13 + 3 + 2 unequal charges on the sphere S³ with the Riesz repulsion 1/r²

18 classical particles lie on the unit sphere in ℝ⁴: 13 of kind A with charge q = 1, 3 of kind B with charge q = 3 and 2 of kind C with charge q = 10. A pair at chord distance r has the energy qq′ times 1/r². Enclose the lowest total energy E₀.

Bounds are rounded outwards (lower ones down, upper ones up). Unless stated otherwise, gaps come from the printed bounds.

With t = x·y = 1 − r²/2, two unit charges have f(t) = 1/(2 − 2t). The zonal polynomials of S³ are P₁ = t, P₂ = (4t² − 1)/3, P₃ = 2t³ − t, P₄ = (16t⁴ − 12t² + 1)/5, … By the addition theorem, Σ_ij z_i z_j P_k(t_ij) ≥ 0 for any weights z.

First take z = q. Then any h = Σ c_k P_k ≤ f with c₁, c₂, … ≥ 0 gives E₀ ≥ [1764c₀ − 240h(1)]/2, as Σq = 42 and Σq² = 240. That is the Delsarte–Yudin problem for M = 147/20 ≈ 7.35 equal particles. If their low multipoles vanished, a particle's partners would have Σ t^j = M⟨t^j⟩ − 1, with the uniform average ⟨t^j⟩, that is −1, 0.8375, −1, … The best h of degree m touches f at the nodes t of their Gauss or Radau rule, with weights w, and proves 120 Σ w f. The table uses the unrounded t and w.
m | t (w) | f(t) | lower bound
1 | −0.157 (6.35) | 0.4320 | 329.1
2 | −1 (0.83), −0.030 (5.52) | 0.2500, 0.4853 | 346.2

A single h touches f at the same t for all pairs, whatever their charges. Instead give pairs of the kinds a and b their own h_ab = c_ab + Σ G_k[a, b] P_k ≤ f. If the matrices G_k are positive semidefinite, each multipole term T_k = ½ Σ_ij q_i q_j G_k[a_i, a_j] P_k(t_ij) is nonnegative, and E is a constant plus Σ_pairs qq′(f − h_ab) + Σ T_k. A certificate of degree 3, checked in interval arithmetic, is
h_AA = 0.66452 + 0.8907 P₁ + 0.7315 P₂ + 0.4438 P₃
h_AB = 0.65702 + 0.7819 P₁ + 0.5538 P₂ + 0.2583 P₃
h_AC = 0.58799 + 0.5536 P₁ + 0.2642 P₂ + 0.0486 P₃
h_BB = 0.6326 + 0.6865 P₁ + 0.4194 P₂ + 0.1504 P₃
h_BC = 0.56426 + 0.486 P₁ + 0.2 P₂ + 0.0283 P₃
h_CC = 0.50397 + 0.3441 P₁ + 0.0955 P₂ + 0.0054 P₃
The G_k pass an exact positivity test, with determinants 1.4×10⁻⁹, 7.2×10⁻⁹, 2.1×10⁻⁹. The constant is qq′c_ab for each pair, less ½q² Σ_k G_k[a, a] for each particle:
E₀ ≥ 78 × 0.66452 + 117 × 0.65702 + 260 × 0.58799 + 27 × 0.6326 + 180 × 0.56426 + 100 × 0.50397 − 6.5 × 2.066 − 13.5 × 1.2563 − 100 × 0.445 = 375.73625.

Semidefinite programs give the best certificates. The middle columns are the dual optimum's nearest shell with at least 0.05 partners, as t (partners), and are uncertified.
degree | A around A | A around B | A around C | B around B | B around C | C around C | lower bound | seconds
1 | 0.069 (12) | 0.02 (13) | −0.153 (13) | −0.032 (2) | −0.214 (3) | −0.428 (1) | 336.5 | 0.06
2 | 0.329 (9.3) | 0.25 (9.08) | −0.025 (13) | 0.162 (2) | −0.146 (3) | −0.566 (0.53) | 362.8 | 0.1
3 | 0.522 (6.41) | 0.385 (7.2) | 0.016 (12.05) | 0.226 (2) | −0.131 (2.59) | −0.543 (0.96) | 375.77 | 0.1
4 | 0.581 (4.6) | 0.411 (6.51) | 0.089 (11.93) | 0.227 (1.58) | −0.138 (3) | −0.422 (0.2) | 379.96 | 0.2
5 | 0.6 (3.87) | 0.423 (6.78) | 0.122 (11) | 0.218 (1.22) | −0.122 (3) | −0.465 (0.11) | 381.32 | 0.2
9 | 0.584 (4.23) | 0.434 (6.21) | 0.129 (10.61) | 0.235 (1.21) | −0.103 (3) | −0.477 (0.07) | 381.49 | 0.4
16 | 0.584 (4.23) | 0.434 (6.21) | 0.129 (10.61) | 0.235 (1.21) | −0.103 (3) | −0.477 (0.07) | 381.49 | 0.8

The best of 800 numerical descents has its nearest pairs in these ranges (up to four in a row).
pairs | t (partners) | energy of all such pairs
A around A | 0.69 to 0.51 (3.85), 0.2 (0.31), 0.12 to 0.07 (0.77), −0.01 (0.31) | 51.457
A around B | 0.46 to 0.3 (6.67), 0.17 (0.33), −0.07 (0.67), −0.34 to −0.48 (3.67) | 71.555
A around C | 0.22 to 0.1 (9.5), −0.14 (1), −0.48 to −0.55 (2.5) | 137.576
B around B | 0.27 (0.67), −0.55 (1.33) | 11.955
B around C | −0.06 to −0.1 (3) | 83.725
C around C | −0.9 (1) | 26.268
So 381.49 ≤ E₀ ≤ 382.54. Relative to the correlation energy (the 379.5 saved over random positions), the gap is 9.6% with a single h of degree 2, and with matrices 12% at degree 1, 5.2% at 2, 1.8% at 3, 0.68% at 4, 0.32% at 5, 0.28% at 9 and 0.28% at 16.

From unrounded values, the last gap comes from f − h on AA pairs (19%), T₅ (18%), f − h on AC pairs (16%), f − h on AB pairs (14%) and other terms, each no larger (33% in all). In the degree-16 certificate, the top eigenvectors of G₁, G₂, …, times the charges, weight a C 5.79, 3.04, 0.61, −1.2, −1.74, 0.26 times as much as an A, against the charge ratio 10.